Checking a proposed bound for nine Pauli strings on three qubits

Each site has a spin ½ with Pauli matrices X, Y, Z, and a string is a product of these. A bound on the lowest eigenvalue E₀ is claimed by adding the numbered lines. Is the proof sound, and is the claim true?
  (a) H = −4Z₁ − 4X₃ − 3Y₃ + X₁Z₂ − 3X₁Z₃ + X₁Y₃ − 2X₂X₃ + 2Z₂Z₃ − 4X₁X₂X₃
    (1) −4Z₁ − 4X₁X₂X₃ − 3X₁Z₃ ≥ −√41, as these anticommute
    (2) X₁Z₂ − 2X₂X₃ ≥ −√5, as these anticommute
    (3) −4X₃ + 2Z₂Z₃ − 3Y₃ + X₁Y₃ ≥ −√30, as these anticommute
    Claim: E₀ ≥ −√5 − √30 − √41
  (b) H = −Z₁ + X₃ − Y₃ + X₁Z₂ − 2X₁Z₃ − X₁Y₃ + X₂X₃ + 2Z₂Z₃ + 2X₁X₂X₃
    (1) −Z₁ + 2X₁X₂X₃ − X₁Y₃ ≥ −√6, as these anticommute
    (2) X₁Z₂ + X₂X₃ ≥ −√2, as these anticommute
    (3) X₃ − 2X₁Z₃ + 2Z₂Z₃ − Y₃ ≥ −√10, as these anticommute
    Claim: E₀ ≥ −√2 − √6 − √10
  (c) H = 4Z₁ − 3X₃ − 4Y₃ + 2X₁Z₂ − 2X₁Z₃ − 3X₁Y₃ − 3X₂X₃ + 2Z₂Z₃ − 3X₁X₂X₃
    (1) 4Z₁ − 3X₁X₂X₃ − 2X₁Z₃ − 3X₁Y₃ ≥ −√38, as these anticommute
    (2) 2X₁Z₂ ≥ −2
    (3) −3X₃ + 2Z₂Z₃ − 4Y₃ ≥ −√29, as these anticommute
    Claim: E₀ ≥ −2 − √29 − √38

Proved bounds are rounded outwards (lower ones down, upper ones up). Percentages come from the rounded numbers as printed.

(a) Line by line:
(1) (−4Z₁ − 4X₁X₂X₃ − 3X₁Z₃)² = 41, so the minimum is −√41.
(2) (X₁Z₂ − 2X₂X₃)² = 5, so the minimum is −√5.
(3) Y₃ and X₁Y₃ commute, and leave the cross term 2(−3Y₃)(X₁Y₃) = −6X₁. The square is 30 − 6X₁, so the minimum is −6, not −√30.
The left sides add up to H. With line (3) corrected, the argument proves only E₀ ≥ −√41 − √5 − 6 = −6 − √5 − √41 ≥ −14.6392, against the claimed −√5 − √30 − √41 ≈ −14.1164.

For an upper bound, take the state (unnormalized, with Z = 1 on ↑):
  (3 − i)|↑↑↑⟩ + (5 + i)|↑↑↓⟩ + 6|↑↓↑⟩ + (3 + i)|↑↓↓⟩ + |↓↑↑⟩ + |↓↑↓⟩ + 3|↓↓↑⟩ + |↓↓↓⟩ on sites 1, 2 and 3, with ⟨Z₁⟩ = 35/47, ⟨X₃⟩ = 36/47, ⟨Y₃⟩ = 14/47, ⟨X₁Z₂⟩ = −13/47, ⟨X₁Y₃⟩ = 5/47, ⟨X₁Z₃⟩ = 13/47, ⟨X₂X₃⟩ = 42/47, ⟨Z₂Z₃⟩ = −25/47, ⟨X₁X₂X₃⟩ = 27/47
This gives ⟨H⟩ = −4·(35/47) − 4·(36/47) − 3·(14/47) − 13/47 − 3·(13/47) + 5/47 − 2·(42/47) + 2·(−25/47) − 4·(27/47) = −615/47 ≤ −13.0851. That does not contradict the claim.

On any set of mutually anticommuting strings P, Σ⟨P⟩² ≤ 1, because the operator Σ⟨P⟩P has the mean Σ⟨P⟩² and squares to that same number. These inequalities can be added with weights. The weighted sets
  3 × {Z₁, X₁Z₂, X₁X₂X₃}
  8 × {X₃, Y₃, Z₂Z₃}
  4 × {Y₃, X₁Z₃, X₂X₃}
  7 × {Z₁, X₁Z₃, X₁Y₃, X₁X₂X₃}
add up to 10⟨Z₁⟩² + 8⟨X₃⟩² + 12⟨Y₃⟩² + 3⟨X₁Z₂⟩² + 11⟨X₁Z₃⟩² + 7⟨X₁Y₃⟩² + 4⟨X₂X₃⟩² + 8⟨Z₂Z₃⟩² + 10⟨X₁X₂X₃⟩² ≤ 22. By Cauchy–Schwarz, with each squared coupling divided by its coefficient in that sum,
  ⟨H⟩² ≤ 22·(16/10 + 16/8 + 9/12 + 1/3 + 9/11 + 1/7 + 4/4 + 4/8 + 16/10) = 40399/210,
so E₀ ≥ −13.8700. The claim is true, though its proof was not sound.

Hence −13.8700 ≤ E₀ ≤ −13.0851, a gap of 6.0% of the trial energy's depth below the spectrum's mean (at 0). Numerically (uncertified) E₀ ≈ −13.1580, so the lower bound has 91% of the slack.

(b) Line by line:
(1) (−Z₁ + 2X₁X₂X₃ − X₁Y₃)² = 6, so the minimum is −√6.
(2) (X₁Z₂ + X₂X₃)² = 2, so the minimum is −√2.
(3) X₁Z₃ and Z₂Z₃ commute, and leave the cross term 2(−2X₁Z₃)(2Z₂Z₃) = −8X₁Z₂. The square is 10 − 8X₁Z₂, so the minimum is −3√2, not −√10.
The left sides add up to H. With line (3) corrected, the argument proves only E₀ ≥ −√6 − √2 − 3√2 = −4√2 − √6 ≥ −8.1064, against the claimed −√2 − √6 − √10 ≈ −7.0260.

For an upper bound, take the state:
  |↑↑↑⟩ − 4|↑↑↓⟩ + 7|↑↓↑⟩ + (−1 + i)|↑↓↓⟩ + |↓↑↑⟩ − 2|↓↑↓⟩ + 6|↓↓↑⟩ + (−1 + i)|↓↓↓⟩ on sites 1, 2 and 3, with ⟨Z₁⟩ = 25/111, ⟨X₃⟩ = −38/111, ⟨Y₃⟩ = ⟨X₁Y₃⟩ = 26/111, ⟨X₁Z₂⟩ = −70/111, ⟨X₁Z₃⟩ = 22/37, ⟨X₂X₃⟩ = −28/37, ⟨Z₂Z₃⟩ = −33/37, ⟨X₁X₂X₃⟩ = −80/111
This gives ⟨H⟩ = −25/111 − 38/111 − 26/111 − 70/111 − 2·(22/37) − 26/111 − 28/37 + 2·(−33/37) + 2·(−80/111) = −253/37 ≤ −6.8378. That does not contradict the claim.

The weighted sets
  2 × {X₁Z₂, X₂X₃}
  1 × {Z₁, X₁Z₂, X₁X₂X₃}
  5 × {X₃, Y₃, Z₂Z₃}
  1 × {Y₃, X₁Z₃, X₂X₃}
  6 × {Z₁, X₁Z₃, X₁Y₃, X₁X₂X₃}
add up to 7⟨Z₁⟩² + 5⟨X₃⟩² + 6⟨Y₃⟩² + 3⟨X₁Z₂⟩² + 7⟨X₁Z₃⟩² + 6⟨X₁Y₃⟩² + 3⟨X₂X₃⟩² + 5⟨Z₂Z₃⟩² + 7⟨X₁X₂X₃⟩² ≤ 15. By Cauchy–Schwarz,
  ⟨H⟩² ≤ 15·(1/7 + 1/5 + 1/6 + 1/3 + 4/7 + 1/6 + 1/3 + 4/5 + 4/7) = 345/7,
so E₀ ≥ −7.0204. The claim is true, though its proof was not sound.

Hence −7.0204 ≤ E₀ ≤ −6.8378, a gap of 2.7% of the trial energy's depth below the spectrum's mean (at 0). Numerically E₀ ≈ −6.9100, so the lower bound has 60% of the slack.

(c) Line by line:
(1) (4Z₁ − 3X₁X₂X₃ − 2X₁Z₃ − 3X₁Y₃)² = 38, so the minimum is −√38.
(2) (2X₁Z₂)² = 4, so the minimum is −2.
(3) (−3X₃ + 2Z₂Z₃ − 4Y₃)² = 29, so the minimum is −√29.
The left sides add up to H − (−3X₂X₃), not to H. With the missing term bounded by its size, the argument proves only E₀ ≥ −√38 − 2 − √29 − 3 = −5 − √29 − √38 ≥ −16.5496, against the claimed −2 − √29 − √38 ≈ −13.5496.

For an upper bound, take the state:
  |↑↑↑⟩ + |↑↑↓⟩ + 4|↑↓↑⟩ + (1 + 2i)|↑↓↓⟩ + 2|↓↑↑⟩ + (4 + i)|↓↑↓⟩ + 7|↓↓↑⟩ + (3 + 3i)|↓↓↓⟩ on sites 1, 2 and 3, with ⟨Z₁⟩ = −65/111, ⟨X₃⟩ = 68/111, ⟨Y₃⟩ = 62/111, ⟨X₁Z₂⟩ = −62/111, ⟨X₁Y₃⟩ = 18/37, ⟨X₁Z₃⟩ = 34/111, ⟨X₂X₃⟩ = 26/37, ⟨Z₂Z₃⟩ = −55/111, ⟨X₁X₂X₃⟩ = 56/111
This gives ⟨H⟩ = 4·(−65/111) − 3·(68/111) − 4·(62/111) + 2·(−62/111) − 2·(34/111) − 3·(18/37) − 3·(26/37) + 2·(−55/111) − 3·(56/111) = −526/37 ≤ −14.2162. That is below the claimed bound, so the claim is false.

Hence −16.5496 ≤ E₀ ≤ −14.2162, a gap of 16% of the trial energy's depth below the spectrum's mean (at 0). Numerically E₀ ≈ −14.3165, so the lower bound has 96% of the slack.